Proving Temple's hypothesis for ¹Σ⁺, ³Σ⁺ and ³Π in BeHe₂⁶⁺ (line with spacings R and 3R/2, R = 1 bohr)

Two electrons move in the continuum around fixed nuclei: He(1), Be and He(2) lie on a line in that order, with spacings R and 3R/2, where R = 1. In atomic units Ĥ = h₁ + h₂ + 1/r₁₂, with h = −∇²/2 − 2/r_He(1) − 4/r_Be − 2/r_He(2). Energies omit the nuclear repulsion, 8/1 + 8/1.5 + 4/2.5 ≈ 14.933. The point group is C∞v, of whose rotations about the z axis only multiples of 45° are used to sort the states. In each of the sectors ¹Σ⁺ (totally symmetric), ³Σ⁺ and ³Π (transforming like x), the levels are E₀ ≤ E₁ ≤ …, with each multiplet counted once. How much repulsion must a bound on E₁ keep for Temple's inequality to bound E₀?

Bounds are rounded outwards (lower ones and ρ down, upper ones up). Gaps and widths come from the printed numbers, and the gaps are rounded up.

For a normalized ψ of K symmetrized correlated Gaussians, λ = ⟨Ĥ⟩ is an upper bound and r = (Ĥ − λ)ψ is the residual. If λ < ρ ≤ E₁, then (Ĥ − E₀)(Ĥ − ρ) ≥ 0, which gives Temple's E₀ ≥ λ − ‖r‖²/(ρ − λ). Even with half its kinetic energy, h is certified to stay above −22. So with T the electrons' kinetic energy and any s > 0, Ĥ + c ≥ (T + s)/2 for c = 44 + s/2. Dividing the product by Ĥ + c discounts the residual's short wavelengths, and gives the weighted bound E₀ ≥ λ − μ(ρ + c)/(ρ − λ) for a certified μ ≥ 2⟨r|(T + s)⁻¹|r⟩. Both norms are rounded up far enough to cover the rounding of λ.

The states of h below −1.54 are counted by the eigenvalues above 1 of its Birman–Schwinger kernel. Expanding that in 1950 Sturmians, with a bound on the rest, shows that eigenvalue number 31 is at most 0.981, so there are only 30: 10×σ + 6×π + 3×δ + φ. Gaussian orbitals |i⟩ approximate those, and 6×σ + 3×π + δ more, marked °, allow for correlation. Bounds on their residuals prove h ≥ Σ eᵢ|i⟩⟨i| − 1.54(1 − P), where P projects on all 44. These are the main ones used below, with their radius about the centre of charge, their mean inverse distance from each kind of centre (which shows where they sit) and their e:

orbital | √⟨r²⟩ | ⟨1/r_He(1)⟩ | ⟨1/r_Be⟩ | ⟨1/r_He(2)⟩ | e
1σ | 0.462 | 1.04 | 3.98 | 0.66 | −11.362
2σ | 1.17 | 2.12 | 1.20 | 0.58 | −6.327
3σ | 1.36 | 0.67 | 0.96 | 1.79 | −5.545
1π | 1.12 | 0.84 | 1.19 | 0.59 | −4.716
4σ | 1.5 | 0.64 | 0.99 | 0.98 | −3.844
2π | 1.7 | 0.67 | 0.70 | 0.69 | −3.193
5σ | 1.8 | 0.88 | 0.88 | 0.68 | −3.125
6σ | 2.3 | 0.77 | 0.66 | 0.45 | −2.721
3π | 2.3 | 0.54 | 0.67 | 0.45 | −2.581
4π | 2.3 | 0.52 | 0.50 | 0.54 | −2.113
5π | 3.1 | 0.40 | 0.42 | 0.41 | −1.826
12σ° | 2.3 | 0.55 | 0.78 | 1.05 | −0.735
8π° | 2.0 | 0.77 | 1.01 | 0.67 | −0.614
15σ° | 1.7 | 1.02 | 2.71 | 0.56 | 0.071

Without repulsion a configuration has its bare energy, the sum of its e. A state with an electron outside P is only known to lie above −11.362 − 1.54 = −12.902, a ceiling on every bound from these orbitals. Bazley's projection restores part of the repulsion: by Cauchy–Schwarz, 1/r₁₂ is at least the operator that is (Q r₁₂ Q)⁻¹ on a set Q of configurations and 0 elsewhere, so that replacement lowers every level. A bound is set either by an eigenvalue of the matrix inside Q or by something left outside. Q starts from the lowest two configurations. Each later step adds the lowest one outside if that holds the bound down, and otherwise the one that gains most at that step. The first few give a certificate: with their bare energies D on a diagonal and a rounded matrix M ≥ Q r₁₂ Q, completing squares in D + M⁻¹ − x leaves as many negative ones as there are eigenvalues below x. That is done with the exact M⁻¹ and shown rounded, without terms under 0.0005, and rounding M and x can leave it a little below the table's row for the same configurations. The conclusions use each table's last row, and not these short certificates. Each table also shows how far below λ the two bounds on E₀ fall with that ρ, rounded up.

¹Σ⁺ has 16·17/2 (σ⊗σ) + 9·10/2 (π⊗π) + 4·5/2 (δ⊗δ) + 1·2/2 (φ⊗φ) = 192 configurations. With K = 256 (22 s), λ = −20.3944274, ‖r‖² = 0.964, s = 10, c = 49 and μ = 2.36×10⁻⁶.

added to Q | its bare energy | ρ set by | ρ | ρ − λ | Temple gap | weighted gap
nothing |  | 1σ 2σ | −17.689 | 2.7054274 | 0.357 | 0.0000274
(1σ)² | −11.362 − 11.362 = −22.724 | 1σ 2σ | −17.689 | 2.7054274 | 0.357 | 0.0000274
1σ 2σ | −11.362 − 6.327 = −17.689 | 1σ 3σ | −16.907 | 3.4874274 | 0.277 | 0.0000218
1σ 3σ | −11.362 − 5.545 = −16.907 | Q's matrix | −16.710 | 3.6844274 | 0.262 | 0.0000207
1σ 5σ | −11.362 − 3.125 = −14.487 | Q's matrix | −16.681 | 3.7134274 | 0.260 | 0.0000206
1σ 15σ° | −11.362 + 0.071 = −11.291 | Q's matrix | −16.664 | 3.7304274 | 0.259 | 0.0000205
1σ 6σ | −11.362 − 2.721 = −14.083 | Q's matrix | −16.650 | 3.7444274 | 0.258 | 0.0000204
all 192 |  | Q's matrix | −16.566 | 3.8284274 | 0.252 | 0.0000200

Dropping the repulsion already gives ρ > λ. For the first three, with x = −16.711:

rows of M | rows of M⁻¹, to four decimals | diagonal of D + M⁻¹ − x
0.552  −0.084  −0.132 | 1.8793  0.1621  0.1798 | −4.1337
−0.084  1.038  −0.058 | 0.1621  0.9796  0.0546 | 0.0016
−0.132  −0.058  1.432 | 0.1798  0.0546  0.7171 | 0.5211

The quadratic form is about −4.134(v₁ − 0.039v₂ − 0.043v₃)² + 0.529(v₃ + 0.117v₂)² + 0.0007v₂². Outside Q nothing is below 1σ 4σ at −15.206, so E₁ ≥ −16.711, against the table's −16.710.

³Σ⁺ has 16·15/2 (σ⊗σ) + 9·8/2 (π⊗π) + 4·3/2 (δ⊗δ) = 162 configurations. With K = 256 (24 s), λ = −16.699893, ‖r‖² = 1.12, s = 10, c = 49 and μ = 1.41×10⁻⁵.

added to Q | its bare energy | ρ set by | ρ | ρ − λ | Temple gap | weighted gap
nothing |  | 1σ 3σ | −16.907 | −0.207107 | no bound | no bound
1σ 2σ | −11.362 − 6.327 = −17.689 | Q's matrix | −16.810 | −0.110107 | no bound | no bound
1σ 3σ | −11.362 − 5.545 = −16.907 | Q's matrix | −16.214 | 0.485893 | 2.31 | 0.000952
1σ 6σ | −11.362 − 2.721 = −14.083 | Q's matrix | −16.203 | 0.496893 | 2.26 | 0.000931
1σ 5σ | −11.362 − 3.125 = −14.487 | Q's matrix | −16.198 | 0.501893 | 2.24 | 0.000922
1σ 4σ | −11.362 − 3.844 = −15.206 | Q's matrix | −16.192 | 0.507893 | 2.21 | 0.000911
1σ 12σ° | −11.362 − 0.735 = −12.097 | Q's matrix | −16.189 | 0.510893 | 2.20 | 0.000906
all 162 |  | Q's matrix | −16.152 | 0.547893 | 2.05 | 0.000846

In this order it takes two configurations to lift ρ above λ. For the first three, with x = −16.205:

rows of M | rows of M⁻¹, to four decimals | diagonal of D + M⁻¹ − x
1.138  −0.060  −0.138 | 0.8886  0.0462  0.0612 | −0.5954
−0.060  1.452  −0.224 | 0.0462  0.7022  0.0753 | 0.0002
−0.138  −0.224  2.174 | 0.0612  0.0753  0.4716 | 2.5936

The quadratic form is about 2.594(v₃ + 0.024v₁ + 0.029v₂)² − 0.597(v₁ − 0.074v₂)² + 0.0013v₂². Outside Q nothing is below 1σ 4σ at −15.206, so E₁ ≥ −16.205, against the table's −16.203.

³Π has 16·9 (σ⊗π) + 9·4 (π⊗δ) + 4·1 (δ⊗φ) = 184 configurations. With K = 256 (45 s), λ = −15.083207, ‖r‖² = 1.11, s = 10, c = 49 and μ = 2.35×10⁻⁵. This ψ also reaches ³Φ, which Bazley's bound puts above −12.902.

added to Q | its bare energy | ρ set by | ρ | ρ − λ | Temple gap | weighted gap
nothing |  | 1σ 2π | −14.555 | 0.528207 | 2.11 | 0.001533
1σ 1π | −11.362 − 4.716 = −16.078 | 1σ 2π | −14.555 | 0.528207 | 2.11 | 0.001533
1σ 2π | −11.362 − 3.193 = −14.555 | Q's matrix | −13.956 | 1.127207 | 0.985 | 0.000731
1σ 5π | −11.362 − 1.826 = −13.188 | 1σ 3π | −13.943 | 1.140207 | 0.974 | 0.000723
1σ 3π | −11.362 − 2.581 = −13.943 | Q's matrix | −13.939 | 1.144207 | 0.971 | 0.000721
1σ 8π° | −11.362 − 0.614 = −11.976 | Q's matrix | −13.922 | 1.161207 | 0.956 | 0.000710
1σ 4π | −11.362 − 2.113 = −13.475 | Q's matrix | −13.920 | 1.163207 | 0.955 | 0.000709
all 184 |  | Q's matrix | −13.907 | 1.176207 | 0.944 | 0.000702

Dropping the repulsion already gives ρ > λ. For the first three, with x = −13.94:

rows of M | rows of M⁻¹, to four decimals | diagonal of D + M⁻¹ − x
1.144  −0.045  −0.023 | 0.8754  0.0263  0.0106 | −1.2626
−0.045  1.672  −0.439 | 0.0263  0.6228  0.0914 | 0.0078
−0.023  −0.439  2.998 | 0.0106  0.0914  0.3470 | 1.0990

The quadratic form is about −1.263(v₁ − 0.021v₂ − 0.008v₃)² + 1.099(v₃ + 0.083v₂)² + 0.0007v₂². Outside Q nothing is below 1σ 3π at −13.943, so E₁ ≥ −13.943.

Below, E₀ is enclosed by λ and the smallest gap. Separate Ritz calculations bound E₁ from above. The width of E₀'s enclosure is given relative to the ionization energy (the ion's ground energy, from a separate trial function, less this level's upper bound: −11.357 + 20.394 = 9.037 for ¹Σ⁺, −11.357 + 16.699 = 5.342 for ³Σ⁺, −11.357 + 15.083 = 3.726 for ³Π).

sector | leading configurations of E₀ → E₁ (uncertified) | E₀ | width | E₁ | E₁ − E₀
¹Σ⁺ | (1σ)² (98%) → 1σ 2σ (92%) | [−20.3944474, −20.3944274] | 0.00022% | [−16.566, −16.523] | [3.828, 3.872]
³Σ⁺ | 1σ 2σ (98%) → 1σ 3σ (98%) | [−16.700739, −16.699893] | 0.016% | [−16.152, −16.133] | [0.547, 0.568]
³Π | 1σ 1π (98%) → 1σ 2π (97%) | [−15.083909, −15.083207] | 0.019% | [−13.907, −13.888] | [1.176, 1.196]

The second Ritz value of ψ's Gaussians, −16.516 in ¹Σ⁺ and −13.884 in ³Π, is above E₁ and would be a false ρ. The lowest triplet is ³Σ⁺, as the same methods give ³Π ≥ −15.083909, ³Δ ≥ −13.505 and at least −12.902 in every other sector.